Zero-point energy of ²⁰⁹Bi⁸⁰Se from local energies

The ²Π state of ²⁰⁹Bi⁸⁰Se, not rotating and with electron spin ignored, is modelled in cm⁻¹ on the whole line by

H = −0.6561 d²/dx² + V, V = 27780y² + 400y³ + 600y⁴, y = 1 − e⁻ˣ < 1.

Here x = 1.5(r − 2.464) for a bond length r in Å, and the reduced mass 57.81 u gives the kinetic coefficient K = 0.6561. V was fitted to CCSD(T)/def2-TZVPP energies from 2.23 to 2.75 Å (rms error 8 cm⁻¹ about its unrounded minimum) and made to keep a single well outside that range; the rounded numbers define H.

Enclose the lowest eigenvalue E₀, and test the spectroscopic formulas for ²⁰⁹Bi⁸⁰Se against it. All claims are about this model, not about experiment.

Bounds, including any figure marked "at least", are rounded outwards (lower ones down, upper ones up). Slacks and percentages come from the printed numbers.

Expanding, V = 27780(x² − 0.9856x³ + 0.5833x⁴ + …). Perturbation theory then gives levels Y₀₀ + ωₑ(v + ½) − ωₑxₑ(v + ½)², with ωₑ = 2√(0.6561·27780) = 270.0107998, ωₑxₑ = 0.6209285 and Dunham's constant Y₀₀ = 0.0041033.

A Morse curve D(y − η)² has levels (2v + 1)√(KD)(1 − η) − K(v + ½)². With D = 27713 and η = 0, V minus that curve is about 67y² + 400y³ + 600y⁴, which is at least 0 (lowest at y = 0.000). So

E₀ ≥ √(0.6561·27713) − 0.6561/4 ≥ 134.67.

For A = d/dx + W(y), H = K A†A + U with U = V − KW² + K(1 − y)dW/dy, so E₀ ≥ min U. A linear W repeats the Morse comparison. A term wy² in W would cancel the 400y³ at w ≈ 1.48, and keeps U bounded below for |w| < √(600/0.6561) = 30.2. Take

W = −0.4928 + 205.777y + 1.48y²,
U ≈ 134.85095 − 0.002092y − 2.997y² + 0.3695y³ + 598.6y⁴.

U has minima 134.84726 at y = −0.050 and 134.84714 at y = 0.050, so E₀ ≥ 134.8471. That removes 96% of the Morse bound's slack. It is still 0.0072 under the best upper bound below, 134.8542536. In an uncertified grid solution the discarded K⟨A†A⟩ accounts for under 10⁻⁵ cm⁻¹, and the rest is the mean of U above the bound.

From above, take φ = exp(−205.31x − 205.8e⁻ˣ). Integrating by parts, 411.6⟨yⁿ⁺¹⟩ = (0.98 − n)⟨yⁿ⟩ + n⟨yⁿ⁻¹⟩, so ⟨y⟩ = 0.002381, ⟨y²⟩ = 0.00242942755, ⟨y³⟩ = 5.5488×10⁻⁶ and ⟨y⁴⟩ = 1.76800×10⁻⁵. The kinetic energy is 0.6561·205.31/2, and

E₀ ≤ ⟨H⟩ ≈ 67.3519455 + 67.4894974 + 0.0022195 + 0.0106080, at most 134.854271.

The local energy Hφ/φ ≈ 134.868 − 2.701y − 8.223y² + 400y³ + 600y⁴ has variance σ² = 0.013425. Also V ≥ 27700y², which puts E₁ above 402.9. Temple's inequality, E₀ ≥ ⟨H⟩ − σ²/(E₁ − ⟨H⟩), then lowers ⟨H⟩ by 0.013425/(402.9 − 134.854271) ≈ 0.0000501, to E₀ ≥ 134.854220.

Now multiply φ by a polynomial F(y). Any positive ψ gives Barta's bound E₀ ≥ min Hψ/ψ, which is the factorization with W = −ψ′/ψ; a linear program chooses F for it. Temple's bound uses the F of lowest energy (Ritz's). Each slack is the distance below 134.8542536, relative to the anharmonic shift |E₀ − ωₑ/2| = 0.151.

degree ≤ | Barta | slack | Temple | slack | Ritz (upper) | time
0 | 121.63 | 8760% | 134.854220 | 0.022% | 134.854271 | 200 ms
2 | 134.72 | 89% | 134.854221 | 0.022% | 134.854271 | 400 ms
4 | 134.842 | 8.1% | 134.8542534 | 0.00013% | 134.8542536 | 500 ms
6 | 134.85403 | 0.15% | 134.8542535 | 6.6×10⁻⁵% | 134.8542536 | 800 ms
8 | 134.8542508 | 0.0019% | 134.8542535 | 6.6×10⁻⁵% | 134.8542536 | 1.4 s

Barta's certificate for degree ≤ 6 is F = 1 + 0.0028564y + 0.010554y² − 0.4834y³ − 0.922y⁴ − 0.672y⁵ + 1.07y⁶. Its local energy dips to 134.854032 at y = −0.093, 134.854032 at y = −0.007 and 134.854030 at y = 0.077, while φ has an rms width of 0.049 in y. Sturm's theorem shows that neither F nor (H − 134.85403)(Fφ)/φ has a root with y ≤ 1.

Barta's bound passes Temple's for φ alone at degree 8. For ²⁰⁹Bi⁸⁰Se the best enclosure is 134.8542535 ≤ E₀ ≤ 134.8542536 cm⁻¹. Hence ωₑ/2 = 135.005 is too high by at least 0.15, ωₑ/2 − ωₑxₑ/4 = 134.85017 is too low by at least 0.0040 and ωₑ/2 − ωₑxₑ/4 + Y₀₀ = 134.8542711 is too high by at least 1.7×10⁻⁵.

Gaps and ratios use the printed bounds unless stated. Intermediate decimals and uncertified values are each rounded from full precision. The final lower bound is the table's at degree 6, and the worked certificates are lower rungs.